A wire with six sharp bends

A hard-walled strip of width 1 has mitred corners. Its centre line comes from infinity, turns 120° left at A, runs 1.5, turns 75° right at B, runs 1.5, turns 105° right at C, runs 2, turns 120° left at D, runs 1.5, turns 60° right at E, runs 3, turns 90° left at F, and goes on for ever. Bound the eigenvalues λₙ of −∇² below the continuum's edge π².

Bounds are rounded outwards (lower ones down, upper ones up). Gaps and binding energies come from the printed numbers.

A 60° sector of radius 2 fits into the outer corner at D, out to the inner corner. The first zero of J₃ is below 6.381, so λ₁ ≤ (6.381/2)² ≤ 10.18, too high to show binding.

Let the two leads start 1/4 beyond the first and last inner corners. Cut each lead off. A hard wall at the cut raises the levels. A Robin wall with the coefficient κ = √(t − ε), where t is that lead's threshold, can only lower any level that lies below the energy ε. With ε at the edge, finite elements (Lehmann–Goerisch from below, Ritz from above) bracket the count:

lead kept, in widths | Robin levels ≥ | hard levels ≤ | count | time
0 | 7.363, 7.698, 8.726, 9.065, 10.63 | 7.649, 8.287, 9.244, 10.03 | 3 to 4 | 0.8 s
1/2 | 7.572, 7.775, 8.974, 9.091, 10.59 | 7.625, 7.930, 9.126, 9.496, 10.78 | 4 | 0.8 s
3/2 | 7.601, 7.831, 9.069, 9.157, 10.44 | 7.608, 7.847, 9.090, 9.236, 10.66 | 4 | 0.5 s

Putting ε at each level gives the lower bounds below, and trial tails that decay at the rate κ give the upper ones. Binding is the edge minus the upper bound.

n | κ | lower | upper | binding/edge | gap/binding
1 | 1.504 | 7.6035 | 7.6055 | 22.9% | 0.088%
2 | 1.423 | 7.8360 | 7.8412 | 20.6% | 0.26%
3 | 0.8877 | 9.08040 | 9.08114 | 7.99% | 0.094%
4 | 0.8226 | 9.19141 | 9.19239 | 6.86% | 0.14%

So exactly four levels lie below the edge. By the same method, a lone bend has its lowest level in [9.7195, 9.7199] at 60°, [9.5159, 9.5166] at 75°, [9.1690, 9.1702] at 90°, [8.6429, 8.6454] at 105° and [7.9131, 7.9186] at 120°. So by the upper bounds λ₁ binds 1.16 times as strongly as the sharpest bend alone. The table gives the trial probabilities (uncertified).

n | AB | BC | CD | DE | EF | both ends
1 | 14.7% | 13.0% | 36.5% | 23.5% | 1.5% | 10.8%
2 | 33.6% | 2.1% | 15.2% | 15.5% | 1.2% | 32.4%
3 | 3.3% | 34.5% | 23.1% | 11.8% | 13.9% | 13.4%
4 | 0.8% | 7.5% | 5.2% | 2.9% | 38.9% | 44.7%